A quantum Hall bilayer at total filling 1 of a Landau level that is 90% n = 1 and 10% n = 0, with bare Coulomb repulsion

Spin-polarized electrons, half in each of two infinite planes, are confined to a Landau level that is 90% n = 1 and 10% n = 0, at total filling ν = 1, with no tunnelling. Lengths are in magnetic lengths ℓ, and energies in e²/ℓ. The pair potential is v(r) = 1/r, with transform v̂(k) = 2π/k. The level's form factor is F = 1 − (9/20)x, with x = k². Between the layers it is v_o = v(√(r² + d²)), for separations d = 0.5, 1.5 and 5. We bound ε, the least interaction energy per particle less the uniform mean field, in this projected model.

Bounds are rounded outwards: lower ones and their terms down, and upper ones (the trial states' energies) up. Gaps and percentages come from the printed numbers.

A particle has on average aₘ ≥ 0 partners of relative angular momentum m in its own layer, and bₘ ≥ 0 in the other. The guiding centres Rⱼ have three nonnegative structure factors s = ⟨|Σⱼσⱼ exp(ik·Rⱼ)|²⟩/N, averaged over angles. In s₊, σ = 1 and the mean density's peak is removed; in s₋, σ = ±1 by layer; and in sₓ, σ flips the layer. With [f] = ∫s f exp(−x/2) dx, x = k² and Laguerre's Lₘ(x),

aₘ = 1 − 2(−1)ᵐ + ([Lₘ]₊ + [Lₘ]₋)/2, bₘ = 1 + ([Lₘ]₊ − [Lₘ]₋)/2, [Lₘ]ₓ = (−1)ᵐ(2 − bₘ).

The last relation holds because swapping a pair's labels is, by the statistics, swapping its positions. Likewise aₘ = 0 for even m. With U_± = F²(v̂ ± v̂_o)/(8π), ε = ε₀ + ([U₊]₊ + [U₋]₋)/2, where ε₀ = −½∫(U₊ + U₋) exp(−x/2) dx = −0.44336, rounded down. Since s ≥ 0, any W ≤ U has [W] ≤ [U], and any Y ≥ 0 has [Y] ≥ 0. A certificate is a W whose moment the constraints bound from below. Interval arithmetic proves each inequality for all x > 0.

d = 0.5.
W₊ = 0.022L₀ + 0.0254L₂ + 0.0012L₃ = 0.0486 − 0.0544x + 0.029x²/2 − 0.0012x³/6 ≤ U₊
W₋ = 0.0215L₀ + 0.0253L₂ + 0.0012L₃ = 0.048 − 0.0542x + 0.0289x²/2 − 0.0012x³/6 ≤ U₋
Y = 0.0001L₀ ≥ 0

x | 0.5 | 1 | 2 | 3.3 | 4 | 7 | 10 | 16.7
U₊ | 0.3615 | 0.1215 | 0.0026 | 0.0454 | 0.1094 | 0.5531 | 1.168 | 2.933
W₊ | 0.0250 | 0.0085 | −0.0038 | 0.0198 | 0.0502 | 0.3097 | 0.7546 | 2.253
U₋ | 0.0632 | 0.0298 | 0.0009 | 0.0193 | 0.0506 | 0.3204 | 0.7692 | 2.260
W₋ | 0.0245 | 0.0081 | −0.0042 | 0.0193 | 0.0496 | 0.3081 | 0.7510 | 2.241
Y | 0.0001 | 0.0001 | 0.0001 | 0.0001 | 0.0001 | 0.0001 | 0.0001 | 0.0001

So [W₊]₊ + [W₋]₋ − [Y]ₓ = 0.1834 − 0.0972ν + 0.0006b₀ + 0.0001b₂ + 0.0024a₃, and ε ≥ −0.44336 + 0.04310 = −0.40026.

d = 1.5.
W₊ = 0.03L₀ + 0.034L₂ + 0.003L₃ = 0.067 − 0.077x + 0.043x²/2 − 0.003x³/6 ≤ U₊
W₋ = W₊ ≤ U₋

x | 0.5 | 1 | 2 | 2.8 | 4 | 7 | 12.3
U₊ | 0.2859 | 0.0925 | 0.0020 | 0.0109 | 0.0840 | 0.4450 | 1.474
W₊ | 0.0338 | 0.0110 | −0.0050 | 0.0090 | 0.0710 | 0.4100 | 1.442
U₋ | 0.1388 | 0.0588 | 0.0016 | 0.0093 | 0.0760 | 0.4285 | 1.458

So [W₊]₊ + [W₋]₋ = 0.244 − 0.134ν + 0.006a₃, and ε ≥ −0.44336 + 0.05500 = −0.38836.

d = 5.
W₊ = (1/32)L₀ + 0.0345L₂ + 0.00305L₃ = 0.0688 − 0.07815x + 0.04365x²/2 − 0.00305x³/6 ≤ U₊
W₋ = 0.03135L₀ + 0.0345L₂ + 0.00305L₃ = 0.0689 − 0.07815x + 0.04365x²/2 − 0.00305x³/6 ≤ U₋
Y = 0.0001L₀ ≥ 0

x | 0.5 | 1 | 2 | 2.7 | 3.2 | 7 | 11.7 | 11.8
U₊ | 0.2185 | 0.0761 | 0.0018 | 0.0070 | 0.0271 | 0.4368 | 1.329 | 1.352
W₊ | 0.0351 | 0.0120 | −0.0043 | 0.0069 | 0.0256 | 0.4168 | 1.328 | 1.350
U₋ | 0.2062 | 0.0751 | 0.0018 | 0.0070 | 0.0271 | 0.4368 | 1.329 | 1.352
W₋ | 0.0352 | 0.0121 | −0.0042 | 0.0070 | 0.0257 | 0.4169 | 1.328 | 1.350
Y | 0.0001 | 0.0001 | 0.0001 | 0.0001 | 0.0001 | 0.0001 | 0.0001 | 0.0001

So [W₊]₊ + [W₋]₋ − [Y]ₓ = 0.2508 − 0.1376ν + 0.0061a₃, and ε ≥ −0.44336 + 0.05660 = −0.38676.

Upper bounds come from Hartree–Fock states. In a coherent one every electron is in the layers' even superposition, and in a staggered one each layer has its own shifted copy of the pattern.

State | d = 0.5 | d = 1.5 | d = 5
coherent uniform occupation | −0.3763 | −0.3234 | −0.2671
staggered stripes | −0.3462 (period 6.5) | −0.3412 (period 4.9) | −0.3407 (period 4.7)
staggered triangular Wigner crystal | −0.3441 | −0.3428 | −0.3425
staggered square Wigner crystal | −0.3450 | −0.3442 | −0.3439
staggered square crystal of 2-particle bubbles | −0.3473 | −0.3452 | −0.3444

Optimized lower bounds follow, first from the pair constraints up to a given m, and last with one group of them left out.

Constraints | d = 0.5 | d = 1.5 | d = 5 | Time
s ≥ 0 alone | −0.4434 | −0.4434 | −0.4434 | –
m ≤ 1 | −0.4434 | −0.4434 | −0.4434 | 0.07 s
m ≤ 3 | −0.4000 | −0.3876 | −0.3866 | 0.1 s
m ≤ 5 | −0.3965 | −0.3838 | −0.3832 | 0.1 s
m ≤ 7 | −0.3957 | −0.3835 | −0.3832 | 0.3 s
m ≤ 11 | −0.3954 | −0.3824 | −0.3818 | 0.3 s
m ≤ 15 | −0.3953 | −0.3822 | −0.3816 | 0.5 s
m ≤ 19 | −0.3952 | −0.3821 | −0.3815 | 0.7 s
m ≤ 19 without the statistics' zeros | −0.3963 | −0.3871 | −0.3864 | –
m ≤ 18 without aₘ ≥ 0 | −0.3953 | −0.3821 | −0.3815 | –
m ≤ 19 without bₘ ≥ 0 | −0.3953 | −0.3822 | −0.3815 | –
m ≤ 19 without sₓ ≥ 0 | −0.3955 | −0.3821 | −0.3815 | –

With gaps relative to the best trial energy:
At d = 0.5, −0.3952 ≤ ε ≤ −0.3763 (5.0%).
At d = 1.5, −0.3821 ≤ ε ≤ −0.3452 (11%), so the coherent uniform state (Halperin's 111) isn't the ground state.
At d = 5, −0.3815 ≤ ε ≤ −0.3444 (11%), so the coherent uniform state (Halperin's 111) isn't the ground state.

The first amplitudes at the relaxations' optima are uncertified, and 0 means under 0.0005.

m | 0 | 1 | 2 | 3 | 4 | 5 | 6 | 7
pseudopotential Vₘ in a layer | 0.622 | 0.441 | 0.433 | 0.310 | 0.261 | 0.231 | 0.209 | 0.193
d = 0.5, Vₘ across | 0.515 | 0.405 | 0.361 | 0.298 | 0.256 | 0.228 | 0.207 | 0.191
d = 0.5, aₘ | 0 | 0.85 | 0 | 1.87 | 0 | 3.97 | 0 | 2.24
d = 0.5, bₘ | 0 | 3.15 | 0 | 2.13 | 0.004 | 0 | 0.11 | 1.39
d = 1.5, Vₘ across | 0.375 | 0.324 | 0.287 | 0.256 | 0.231 | 0.211 | 0.195 | 0.182
d = 1.5, aₘ | 0 | 1.18 | 0 | 0.71 | 0 | 5.01 | 0 | 1.90
d = 1.5, bₘ | 0.55 | 2.00 | 0 | 2.29 | 0.99 | 0 | 0 | 1.52
d = 5, Vₘ across | 0.178 | 0.169 | 0.161 | 0.155 | 0.148 | 0.143 | 0.138 | 0.133
d = 5, aₘ | 0 | 1.21 | 0 | 0.64 | 0 | 5.03 | 0 | 1.88
d = 5, bₘ | 0.54 | 1.97 | 0.10 | 2.29 | 0.91 | 0 | 0 | 1.69